Building the Kantorovich potential of three electrons on 9 sites of a triangular lattice

A finite lattice model has three electrons, at most one per site. Along two unit vectors at 60°, the sites are A (0,0), B (1,0), C (2,0), D (3,0), E (1,1), F (2,1), G (3,1), H (1,2), J (2,2):

  A B C D
     E F G
      H J

The Coulomb pair energy 120/r is rounded to w = 120, 69, 60, 45, 40, 35, 33 at squared distances r² = 1, 3, 4, 7, 9, 12, 13. The mean occupations are ρ = A 0.5, B 0.5, C 0.4, D 0.4, E 0.3, F 0.3, G 0.2, H 0.2, J 0.2. A plan is a mixture of configurations (lists of occupied sites) with these means, and V is the least mean repulsion of any plan. No quantum state with these occupations has less.

The pair energies are
    B   C   D   E   F   G   H   J
A 120  60  40  69  45  33  45  35
B     120  60 120  69  45  60  45
C         120 120 120  69  69  60
D              69 120 120  60  69
E                 120  60 120  69
F                     120 120 120
G                          69 120
H                             120

Given any potential u on the sites, call a configuration's repulsion minus its sum of u its net energy. If c is the lowest of the 84 net energies, averaging gives V ≥ c + Σ u_i ρ_i. Start from the Fermi–Amaldi potential, 2/3 of Σ_{j≠i} w_ij ρ_j, rounded: u = A 105, B 146, C 166, D 136, E 171, F 174, G 138, H 143, J 131. The lowest is BGH, with c = 174 − 146 − 138 − 143 = −253, so V ≥ −253 + 432.2 = 179.2.

If every lowest configuration has at most k electrons in a set S, but ρ(S) > k, raising u on S by δ gains δ(ρ(S) − k), until a fuller configuration ties. Each step scans many sets for an S with a large gain. It lists the configurations that are lowest, then one that ties with them soonest and its present net energy.
1. S = BCEF has ρ = 1.5 but gets 1 from BGH. BEG has 2 there, at 225 − 146 − 171 − 138 = −230, so δ = 23. Now u = (105, 169, 189, 136, 194, 197, 138, 143, 131), c = −276, V ≥ 190.7.
2. S = ABCDF has ρ = 2.1 but gets 1 from BEG, BGH. ACF has 3 there, at 225 − 105 − 189 − 197 = −266, so δ = 10/2 = 5. Now u = (110, 174, 194, 141, 194, 202, 138, 143, 131), c = −281, V ≥ 196.2.
3. S = DEFJ has ρ = 1.2 but gets at most 1 from ACF, BEG, BGH. BFJ has 2 there, at 234 − 174 − 202 − 131 = −273, so δ = 8. Now u = (110, 174, 194, 149, 202, 210, 138, 143, 139), c = −289, V ≥ 197.8.
4. S = CDEH has ρ = 1.3 but gets at most 1 from ACF, BEG, BFJ. BDH has 2 there, at 180 − 174 − 149 − 143 = −286, so δ = 3. Now u = (110, 174, 197, 152, 205, 210, 138, 146, 139), c = −292, V ≥ 198.7.
5. S = ADGJ has ρ = 1.3 but gets 1 from ACF, BDH, BEG, CEJ. ACJ has 2 there, at 155 − 110 − 197 − 139 = −291, so δ = 1. Now u = (111, 174, 197, 153, 205, 210, 139, 146, 140), c = −293, V ≥ 199.
6. S = ABCDE has ρ = 2.1 but gets 2 from ACF, ACJ, AEG, BDH, BDJ, BEG, CEJ. ADE has 3 there, at 178 − 111 − 153 − 205 = −291, so δ = 2. Now u = (113, 176, 199, 155, 207, 210, 139, 146, 140), c = −297, V ≥ 199.2.

The lowest configurations can now be mixed into ρ, and such a plan attains the bound:
probability | configuration | repulsion | sum of u
0.3 | ACF | 60 + 45 + 120 = 225 | 522
0.2 | BDH | 60 + 60 + 60 = 180 | 477
0.2 | BEG | 120 + 45 + 60 = 225 | 522
0.1 | ACJ | 60 + 35 + 60 = 155 | 452
0.1 | ADE | 40 + 69 + 69 = 178 | 475
0.1 | BDJ | 60 + 45 + 69 = 174 | 471
Hence V = 0.3·225 + 0.2·180 + 0.2·225 + 0.1·155 + 0.1·178 + 0.1·174 = 199.2, which is 124.69 below the mean field, Σ_{i<j} w_ij ρ_i ρ_j = 323.89. Relative to that 124.69, the gap was 16% initially, 6.8% after step 1, 1.1% after step 3 and 0.16% after step 5.

A state with this density exceeds V by its mean net energy above c. The next configurations are AEF (1 above), CEG (1 above), DEJ (2 above), BDF (5 above), BFJ (5 above) and BFG (6 above). So any state with this density, quantum or classical, whose repulsion is at most 199.3 has at least 90% of its probability on the eight lowest ones.